Lehmann's bounds on four ¹A₁ levels of two electrons on charges 3/2, 1 and 3/2 (isosceles triangle with apex angle 120°, R = 1.25 bohr)

Two electrons move in the continuum around fixed point charges: X(1) and X(3) are each a distance R from X(2), at an angle of 120°, where R = 1.25. In atomic units Ĥ = h₁ + h₂ + 1/r₁₂, with h = −∇²/2 − (3/2)/r_X(1) − 1/r_X(2) − (3/2)/r_X(3). Energies omit the Coulomb energy among the centres, 2·(3/2)/1.25 + (9/4)/2.165 ≈ 3.439. The point group is C2v, with X(1) at (0, 1.08, −0.16), X(2) at (0, 0, 0.47) and X(3) at (0, −1.08, −0.16). In the sector ¹A₁ (totally symmetric), the levels are E₀ ≤ E₁ ≤ …, with each multiplet counted once. Enclose the lowest few together.

Energy bounds are rounded outwards (lower ones and ρ down, upper ones up), and certified gaps are rounded up. Heights above E₀ and their percentages come from the printed bounds.

The states of h below −0.407 are counted by the eigenvalues above 1 of its Birman–Schwinger kernel. Expanding that in 1518 Sturmians, with a bound on the rest, shows that eigenvalue number 30 is at most 0.967, so there are only 29: 12×a₁ + 7×b₂ + 7×b₁ + 3×a₂. Gaussian orbitals |i⟩ approximate those, and 5×a₁ + 3×b₂ + a₂ + 2×b₁ more allow for correlation. Bounds on their residuals prove h ≥ Σ eᵢ|i⟩⟨i| − 0.407(1 − P), where P projects on all 40. These are the main ones used below, with their radius about the centre of charge, their mean inverse distance from each kind of centre (which shows where they sit) and their e:

orbital | √⟨r²⟩ | ⟨1/r_X(1)⟩ | ⟨1/r_X(2)⟩ | e
1a₁ | 1.15 | 0.99 | 1.19 | −2.9770
1b₂ | 1.47 | 1.12 | 0.75 | −2.3025
2a₁ | 1.76 | 0.66 | 0.92 | −1.5696
3a₁ | 2.5 | 0.55 | 0.63 | −1.2024
4a₁ | 2.6 | 0.55 | 0.46 | −1.0675
5a₁ | 3.2 | 0.36 | 0.39 | −0.7939
6a₁ | 4.0 | 0.32 | 0.39 | −0.7453

Without repulsion a configuration has its bare energy, the sum of its e. A state with an electron outside P is only known to lie above −2.9770 − 0.407 = −3.3840, a ceiling on every bound from these orbitals. Bazley's projection restores part of the repulsion: by Cauchy–Schwarz, 1/r₁₂ is at least the operator that is (Q r₁₂ Q)⁻¹ on a set Q of configurations and 0 elsewhere, so that replacement lowers every level.

Alone in Q, a configuration is lifted by 1/⟨r₁₂⟩, which is less than its true ⟨1/r₁₂⟩, while the others stay at their bare energies. The lowest few are:

sector | configuration | bare | ⟨r₁₂⟩ | bare + 1/⟨r₁₂⟩ | ⟨1/r₁₂⟩
¹A₁ | (1a₁)² | −2.9770 − 2.9770 = −5.9540 | 1.475 | −5.28 | 0.889
¹A₁ | (1b₂)² | −2.3025 − 2.3025 = −4.6050 | 1.853 | −4.07 | 0.795
¹A₁ | 1a₁ 2a₁ | −2.9770 − 1.5696 = −4.5466 | 1.764 | −3.98 | 0.773
¹A₁ | 1a₁ 3a₁ | −2.9770 − 1.2024 = −4.1794 | 2.423 | −3.77 | 0.602
¹A₁ | 1a₁ 4a₁ | −2.9770 − 1.0675 = −4.0445 | 2.616 | −3.66 | 0.503
¹A₁ | 1a₁ 5a₁ | −2.9770 − 0.7939 = −3.7709 | 3.186 | −3.46 | 0.377
¹A₁ | 1a₁ 6a₁ | −2.9770 − 0.7453 = −3.7223 | 3.857 | −3.46 | 0.349

That projection supplies a ρ ≤ Eₙ. Take the lowest n Ritz functions ψ of K correlated Gaussians, with upper bounds λ and residuals r = (Ĥ − λ)ψ. If their matrix of (Ĥ − x)(Ĥ − ρ) has k negative eigenvalues, then at least k levels lie between x and ρ, so Eₙ₋ₖ > x. That is Lehmann's bound. Even with half its kinetic energy, h is certified to stay above −4.1. So with T the electrons' kinetic energy and any s > 0, Ĥ + c ≥ (T + s)/2 for c = 8.2 + s/2. Dividing the product by Ĥ + c gives a weighted bound, in which (ρ + c)μ takes the place of ‖r‖² when x is near λ, for a certified μ ≥ 2⟨r|(T + s)⁻¹|r⟩. For comparison, "one by one" estimates the gap from applying that to single functions from the top down, each taking as its ρ the better of the result for the level above and Bazley's bound on it.

¹A₁ has 17·18/2 (a₁⊗a₁) + 10·11/2 (b₂⊗b₂) + 9·10/2 (b₁⊗b₁) + 4·5/2 (a₂⊗a₂) = 263 configurations. With Q made from the lowest orbitals:

orbitals | size of Q | E₀ ≥ | E₁ ≥ | E₂ ≥ | E₃ ≥ | E₄ ≥
1 | 1 | −5.2761 | −4.6050 | −4.5466 | −4.1794 | −4.0445
2 | 2 | −5.2545 | −4.5466 | −4.1794 | −4.0445 | −4.0140
3 | 4 | −5.2473 | −4.1794 | −4.0523 | −4.0445 | −3.9152
4 | 5 | −5.2443 | −4.1794 | −4.0518 | −4.0445 | −3.9150
6 | 12 | −5.2281 | −4.0428 | −3.9223 | −3.7709 | −3.7455
9 | 18 | −5.2261 | −4.0333 | −3.9135 | −3.7709 | −3.7417
13 | 34 | −5.2234 | −4.0286 | −3.9037 | −3.7402 | −3.6001
29 | 140 | −5.2179 | −4.0217 | −3.8973 | −3.7308 | −3.5830
34 | 187 | −5.2009 | −4.0100 | −3.8858 | −3.7163 | −3.5728
40 | 263 | −5.1865 | −3.9867 | −3.8657 | −3.7105 | −3.5567

Take n = 4, ρ = −3.557, s = 2 and c = 9.2. In brackets is each Ritz value's gap to its weighted lower bound, with both rounded outwards:

K | λ₀ | λ₁ | λ₂ | λ₃ | seconds
8 | −5.105 (2.464) | −3.872 (3.180) | −3.703 (1.981) | −3.613 (1.843) | 0.6
16 | −5.139 (0.843) | −3.928 (1.356) | −3.792 (1.411) | −3.656 (1.058) | 1.3
32 | −5.154 (0.049) | −3.954 (0.486) | −3.831 (0.425) | −3.685 (0.448) | 3.2
64 | −5.1593 (0.0098) | −3.960 (0.059) | −3.839 (0.095) | −3.693 (0.161) | 8.1
128 | −5.1602 (0.0016) | −3.9619 (0.0085) | −3.841 (0.016) | −3.695 (0.024) | 25
256 | −5.16040 (0.00019) | −3.9621 (0.0012) | −3.8415 (0.0022) | −3.6957 (0.0032) | 88

At K = 256, the certified gaps compare with the estimates from the matrix's diagonal alone:

level | ‖r‖²/(ρ − λ) | unweighted gap | μ(ρ + c)/(ρ − λ) | weighted gap | one by one
E₀ | 0.121/1.60340 ≈ 0.075 | 0.079 | 4.92×10⁻⁵·5.643/1.60340 ≈ 0.00017 | 0.00019 | 0.00022
E₁ | 0.139/0.4051 ≈ 0.34 | 0.53 | 8.16×10⁻⁵·5.643/0.4051 ≈ 0.0011 | 0.0012 | 0.0038
E₂ | 0.131/0.2845 ≈ 0.46 | 0.53 | 0.000106·5.643/0.2845 ≈ 0.0021 | 0.0022 | 0.0041
E₃ | 0.108/0.1387 ≈ 0.78 | 0.54 | 7.72×10⁻⁵·5.643/0.1387 ≈ 0.0031 | 0.0032 | 0.0031

level | leading configurations (uncertified) | best enclosure | height above E₀
E₀ | (1a₁)² 95% | [−5.16059, −5.16040] | —
E₁ | (1b₂)² 51%, 1a₁ 2a₁ 39% | [−3.9633, −3.9621] | [1.19710, 1.19849] (±0.058%)
E₂ | 1a₁ 2a₁ 46%, (1b₂)² 28% | [−3.8437, −3.8415] | [1.31670, 1.31909] (±0.091%)
E₃ | 1a₁ 3a₁ 62%, 1a₁ 4a₁ 25% | [−3.6989, −3.6957] | [1.46150, 1.46489] (±0.12%)